Is the CCSD density matrix that of any state? MgBH with B–H at 1.5 Å, (4e, 7o)

The model geometry is Cs, with these bond lengths in Å: Mg–B 2.40; B–H 1.24. Angle: H–B–Mg 108°. From there B–H is set to 1.5 Å, the pieces moving rigidly. H is the Coulomb Hamiltonian of 4 electrons in the 7 natural orbitals of a ¹A′ CASSCF/cc-pVDZ solution, with 7 inner orbitals (6 a′, 1 a″) kept full. This finite model is defined by its integrals in double precision, and its lower bounds say nothing about the continuum.

Orbitals (Cs labels; main atomic weights; outer means beyond the valence shells):
1 (a′): σ(B–H); H 1s 52%, B 2p 37%
2 (a′): σ*(Mg–B); Mg 3s 41%, B 2s 26%, B 2p 26%
3 (a′): mixed; B 2p 58%, Mg 3p 22%
4 (a′): σ*(B–H); H 1s 46%, B 2p 42%
5 (a″): π*(Mg–B); B 2p 76%, Mg 3p 12%, non-valence 12%
6 (a′), 7 (a″): outer

The determinant Φ with occupations |2200000⟩ lies at −224.7004 hartree. E is H's lowest singlet eigenvalue, in millihartree (mEh) from there, and −E will be called the correlation energy. Which positivity conditions do the CCSD moments break, and does that take the CCSD energy below E?

Energy bounds are rounded outwards (lower ones down, upper ones up), and the Hartree–Fock, MP2, CCSD and CCSD(T) energies towards E. The bounds' gaps, and the percentages that follow, come from the printed numbers.

⟨H⟩ is linear in the one- and two-electron density matrices (the moments), so its minimum under conditions that every state obeys is a lower bound, here certified in interval arithmetic. The minimizing moments are called the optimum. With annihilators a, occupations n = a†a and their total N, ⟨B†B⟩ ≥ 0 for any linear combination B of monomials aa (D), a†a† (Q) or a†a (G). For aaa (T1) or a†aa (T2), the three-electron terms cancel in ⟨B†B + BB†⟩ ≥ 0. The moments are spin-invariant, and obey the sum rules ⟨X(N − 4)⟩ = ⟨XS_z⟩ = 0 for X = 1 or a†a.

Full CI (106 ¹A′ functions) gives a state Ψ with the leading weights |2200000⟩ 0.844, |2020000⟩ 0.127, |0202000⟩ 0.013, |0200020⟩ 0.0025, |0022000⟩ 0.0021, |2000200⟩ 0.0019. Ψ proves E ≤ −75.961 and is numerically exact, so a lower bound's gap to that is its own slack. MP2, CCSD (iterated from the CISD amplitudes) and CCSD(T) are floating-point values for the same H, on the restricted Hartree–Fock solution that Φ relaxes to. Its HOMO–LUMO gap is 0.26 hartree. In mEh from Φ, it lies at −0.416, MP2 at −46.442, CCSD at −75.373 and CCSD(T) at −75.802.

The CCSD moments are symmetrized matrix elements between its left (Λ) and right states. They obey the sum rules and give its energy, but since the two states differ, squares need not be positive. Like the optima, they are uncertified. In this selection, n with no arrow counts both spins.
rounded mean of | Ψ | CCSD | DQG+T1+T2 | DQG
n₁ | 1.952 | 1.953 | 1.952 | 1.949
n₂ | 1.729 | 1.734 | 1.729 | 1.723
n₃ | 0.263 | 0.258 | 0.263 | 0.265
n₄ | 0.035 | 0.034 | 0.035 | 0.038
n₅ | 0.010 | 0.010 | 0.011 | 0.013
n₆ | 0.007 | 0.007 | 0.007 | 0.008
n₇ | 0.004 | 0.004 | 0.004 | 0.004
a†₃↑a†₃↓a₂↓a₂↑ | −0.335 | −0.332 | −0.335 | −0.335
a†₄↑a†₄↓a₁↓a₁↑ | −0.123 | −0.123 | −0.123 | −0.126
a†₆↑a†₆↓a₁↓a₁↑ | −0.053 | −0.053 | −0.053 | −0.057

An eigenvalue is the least value of a condition's mean square over B with coefficients of norm 1. For the CCSD moments:
condition | eigenvalue | its operator B
D | −0.00021 | 0.73 a₄↓a₄↑ − 0.43 a₃↓a₃↑ + 0.27 a₆↓a₆↑ − 0.21 a₄↓a₃↑ + 0.21 a₄↑a₃↓ + …
Q | above −10⁻⁵ | –
G | −0.00048 | 0.55 a†₁↑a₄↑ + 0.55 a†₁↓a₄↓ − 0.35 a†₂↑a₃↑ − 0.35 a†₂↓a₃↓ − 0.17 a†₁↑a₆↑ + …
T1 | −0.00021 | 0.61 a₅↑a₂↓a₁↑ − 0.58 a₅↑a₂↑a₁↓ + 0.37 a₅↑a₂↓a₂↑ + 0.32 a₅↑a₁↓a₁↑ + 0.15 a₅↑a₃↓a₃↑ + …
T2 | −0.00090 | 0.49 n₃↓a₂↑ + 0.49 n₃↑a₂↑ − 0.39 a†₂↓a₃↓a₃↑ − 0.24 n₄↑a₁↑ − 0.23 n₄↓a₁↑ + …

CCSD violates D, for example on orbitals 2 [σ*(Mg–B)], 3 [mixed] and 4 [σ*(B–H)]. Take B₁ = a₂↓a₂↑, B₂ = a₃↓a₃↑ and B₃ = a₄↓a₃↑.
rounded mean of | Ψ | CCSD
B₁†B₁ = n₂↑n₂↓ | 0.862160 | 0.864983
B₂†B₂ = n₃↑n₃↓ | 0.130251 | 0.127800
B₃†B₃ = n₃↑n₄↓ | 0.003036 | 0.000826
B₁†B₂ = a†₂↑a†₂↓a₃↓a₃↑ | −0.334626 | −0.332380
B₁†B₃ = a†₂↑a†₂↓a₄↓a₃↑ | 0.003023 | 0.003999
B₂†B₃ = n₃↑a†₃↓a₄↓ | −0.000859 | −0.001225
For B = 5B₁ + 13B₂ − 5B₃, the last column gives ⟨B†B⟩ = 25×0.864983 + 169×0.127800 + 25×0.000826 − 130×0.332380 − 50×0.003999 + 130×0.001225 = −0.006675, against 0.101459 in Ψ.

CCSD violates T2, for example on orbitals 1 [σ(B–H)], 2 [σ*(Mg–B)], 5 [π*(Mg–B)] and 7 [outer]. Take B₁ = a†₁↓a₇↑a₅↑, B₂ = a†₅↓a₇↑a₂↑, B₃ = a†₇↓a₅↑a₂↑ and B₄ = a†₅↓a₇↑a₁↑, with {B₃†, B₄} = 0 (braces are anticommutators).
rounded mean of | Ψ | CCSD
{B₁†, B₁} = (1−n₁↓)n₅↑n₇↑ + n₁↓(1−n₅↑)(1−n₇↑) = n₁↓ − n₁↓n₅↑ − n₁↓n₇↑ + n₅↑n₇↑ | 0.972557 | 0.973097
{B₂†, B₂} = n₂↑(1−n₅↓)n₇↑ + (1−n₂↑)n₅↓(1−n₇↑) | 0.003049 | 0.002790
{B₃†, B₃} = n₂↑n₅↑(1−n₇↓) + (1−n₂↑)(1−n₅↑)n₇↓ | 0.001724 | 0.001712
{B₄†, B₄} = n₁↑(1−n₅↓)n₇↑ + (1−n₁↑)n₅↓(1−n₇↑) | 0.001891 | 0.001711
{B₁†, B₂} = [n₇↑ + (1−n₇↑)]a†₅↑a†₅↓a₂↑a₁↓ = a†₅↑a†₅↓a₂↑a₁↓ | 0.019544 | 0.018166
{B₁†, B₃} = −[n₅↑ + (1−n₅↑)]a†₇↑a†₇↓a₂↑a₁↓ = −a†₇↑a†₇↓a₂↑a₁↓ | 0.004471 | 0.004543
{B₁†, B₄} = −[n₇↑ + (1−n₇↑)]a†₅↑a†₅↓a₁↓a₁↑ = −a†₅↑a†₅↓a₁↓a₁↑ | 0.033741 | 0.033521
{B₂†, B₃} = −[n₂↑ + (1−n₂↑)]a†₇↑a†₇↓a₅↓a₅↑ = −a†₇↑a†₇↓a₅↓a₅↑ | −0.001060 | −0.001082
{B₂†, B₄} = [(1−n₅↓)n₇↑ − n₅↓(1−n₇↑)]a†₂↑a₁↑ = −(n₅↓ − n₇↑)a†₂↑a₁↑ | 0.001758 | 0.001697
For B = B₁ + 23B₂ + 12B₃ − 40B₄, the last column gives ⟨B†B + BB†⟩ = 0.973097 + 529×0.002790 + 144×0.001712 + 1600×0.001711 + 46×0.018166 + 24×0.004543 − 80×0.033521 − 552×0.001082 − 1840×0.001697 = −0.023621, against 0.346542 in Ψ.

The lower bounds L are:
conditions | L | gap over −E | seconds
DQ | −137.746 | 81% | 0.2
DQG | −78.531 | 3.4% | 0.3
DQG+T1 | −77.855 | 2.5% | 0.6
DQG+T1+T2 | −76.020 | 0.078% | 3.0
Each comes with an identity ⟨H⟩ − L = a sum of squares, which holds for any moments that obey the sum rules. Split by condition, the certificates found give, in mEh:
certificate | moments | D | Q | G | T1 | T2 | rounding | ⟨H⟩ − L
DQ | Ψ | 47.979 | 13.805 | – | – | – | 0.001 | 61.785
DQ | CCSD | 48.499 | 13.874 | – | – | – | 0.000 | 62.373
DQG | Ψ | 0.761 | 0.171 | 1.637 | – | – | 0.001 | 2.570
DQG | CCSD | 0.821 | 0.179 | 2.159 | – | – | −0.001 | 3.158
DQG+T1 | Ψ | 0.545 | 0.000 | 1.008 | 0.340 | – | 0.001 | 1.894
DQG+T1 | CCSD | 0.634 | 0.000 | 1.487 | 0.361 | – | 0.000 | 2.482
DQG+T1+T2 | Ψ | 0.002 | 0.000 | 0.003 | 0.000 | 0.053 | 0.001 | 0.059
DQG+T1+T2 | CCSD | 0.020 | 0.000 | 0.010 | 0.000 | 0.617 | 0.000 | 0.647

CCSD is at least 0.588 mEh above E (about 0.77% of −E), although no state has its moments. CCSD(T) is at least 0.159 mEh above E (about 0.21% of −E). MP2 is at least 29.519 mEh above E (about 39% of −E).